A waveguide of width 3 with four bulges

x | 0 | 1 | 5 | 8 | 9 | 11 | 13 | 15 | 17 | 19 | 25 | 27
ceiling | 3 | 6 | 5 | 6 | 6 | 3 | 5 | 2 | 2 | 5 | 2 | 3
floor | 0 | 0 | 0 | 0 | 0 | 0 | 0 | 0 | 0 | 0 | 0 | 0

Two hard walls run straight between these heights, and level beyond them. Bound the eigenvalues λₙ of −∇² below the continuum.

Bounds are rounded outwards (lower ones down, upper ones up), and all levels with the potential V are rounded down. Gaps and percentages come from the printed numbers.

The continuum's edge is π²/9 = 1.096623. A cross-section of width w costs at least V = π²/w², so the lowest level of −f″ + Vf is a lower bound. Trial states f(x) times the local transverse ground state instead see W = V + (π²(a² + ab + b²)/3 + (a − b)²/4)/w², where a and b are the floor's and ceiling's slopes. So every level of −f″ + Wf is an upper bound (Born–Huang).

x | w | a, b | Ww²
0 to 1 | 3 to 6 | 0, 3 | 4π² + 9/4 = 41.73
1 to 5 | 6 to 5 | 0, −1/4 | 49π²/48 + 1/64 = 10.09
5 to 8 | 5 to 6 | 0, 1/3 | 28π²/27 + 1/36 = 10.26
8 to 9 | 6 | 0, 0 | π² = 9.870
9 to 11 | 6 to 3 | 0, −3/2 | 7π²/4 + 9/16 = 17.83
11 to 13 | 3 to 5 | 0, 1 | 4π²/3 + 1/4 = 13.41
13 to 15 | 5 to 2 | 0, −3/2 | 7π²/4 + 9/16 = 17.83
15 to 17 | 2 | 0, 0 | π² = 9.870
17 to 19 | 2 to 5 | 0, 3/2 | 7π²/4 + 9/16 = 17.83
19 to 25 | 5 to 2 | 0, −1/2 | 13π²/12 + 1/16 = 10.75
25 to 27 | 2 to 3 | 0, 1/2 | 13π²/12 + 1/16 = 10.75

At the energy edge − κ², the solution that decays on the left starts with f′/f = κ. By Sturm, a level lies lower exactly if f has a node or ends with f′/f < −κ. In unit steps, integrate with each step's least V at κ = 0.86, and with its largest W at κ = 0.79. The integration carries unrounded values.

to x | w there | least V | f′/f | largest W | f′/f
1 | 6 | 0.274 | 0.411 | 4.636 | 2.010
2 | 23/4 | 0.274 | 0.229 | 0.305 | 0.586
3 | 11/2 | 0.299 | 0.137 | 0.334 | 0.272
4 | 21/4 | 0.326 | 0.093 | 0.366 | 0.126
5 | 5 | 0.358 | 0.086 | 0.404 | 0.049
6 | 16/3 | 0.347 | 0.070 | 0.411 | −0.013
7 | 17/3 | 0.307 | 0.018 | 0.361 | −0.131
8 | 6 | 0.274 | −0.066 | 0.320 | −0.339
9 | 6 | 0.274 | −0.162 | 0.274 | −0.867
10 | 9/2 | 0.274 | −0.296 | 0.881 | −2.159
11 | 3 | 0.487 | −0.239 | 1.982 | node
12 | 4 | 0.617 | −7×10⁻⁵ | 1.490 | –
13 | 5 | 0.395 | 0.037 | 0.838 | –
14 | 7/2 | 0.395 | 0.072 | 1.456 | –
15 | 2 | 0.806 | 0.436 | 4.459 | –
16 | 2 | 2.467 | 1.370 | 2.467 | –
17 | 2 | 2.467 | 1.448 | 2.467 | –
18 | 7/2 | 0.806 | 0.812 | 4.459 | –
19 | 5 | 0.395 | 0.471 | 1.456 | –
20 | 9/2 | 0.395 | 0.347 | 0.531 | –
21 | 4 | 0.487 | 0.354 | 0.672 | –
22 | 7/2 | 0.617 | 0.448 | 0.878 | –
23 | 3 | 0.806 | 0.603 | 1.195 | –
24 | 5/2 | 1.097 | 0.808 | 1.721 | –
25 | 2 | 1.579 | 1.068 | 2.689 | –
26 | 5/2 | 1.579 | 1.101 | 2.689 | –
27 | 3 | 1.097 | 0.899 | 1.721 | –

The first ends above −0.86 with no node, so no level is below 0.3570. The second has a node, so λ₁ ≤ 0.4726. These and finer steps give these levels, where with V only the first is a bound:

step | levels with V | with W
1 | 0.3631, 0.4994, 0.6673, 0.6941, 0.9019 | 0.4684, 0.7446, 1.0310
1/4 | 0.3857, 0.5416, 0.7322, 0.7773, 0.9625 | 0.4418, 0.6852, 0.9125
1/32 | 0.3926, 0.5552, 0.7553, 0.8073, 0.9876 | 0.4349, 0.6710, 0.8846, 1.0661

Cutting off a lead 1.5 widths down with a Robin wall of coefficient κ leaves a tail that costs at least its threshold minus κ². So λₙ is at least the smaller of that and the cut region's n-th level, which finite elements bound by Lehmann–Goerisch. The same functions, with tails that decay at the rate κ, give upper bounds. Binding is the edge minus the upper bound.

n | κ | lower | upper | binding/edge | gap/binding
1 | 0.8218 | 0.420982 | 0.420984 | 61.6% | 0.00030%
2 | 0.6822 | 0.631017 | 0.631027 | 42.5% | 0.0021%
3 | 0.506 | 0.840527 | 0.840531 | 23.4% | 0.0016%
4 | 0.399 | 0.937273 | 0.937317 | 14.5% | 0.028%
5 | 0.05951 | 1.09294 | 1.09307 | 0.32% | 3.7%

Neumann cuts at x = 0 and 27 leave level 6 at or above 1.378, so exactly five levels lie below the edge. Of the binding energies of the first four, in steps of 1/32, V gives 104%, 116%, 133% and 182%, and W gives 98%, 91%, 83% and 19%.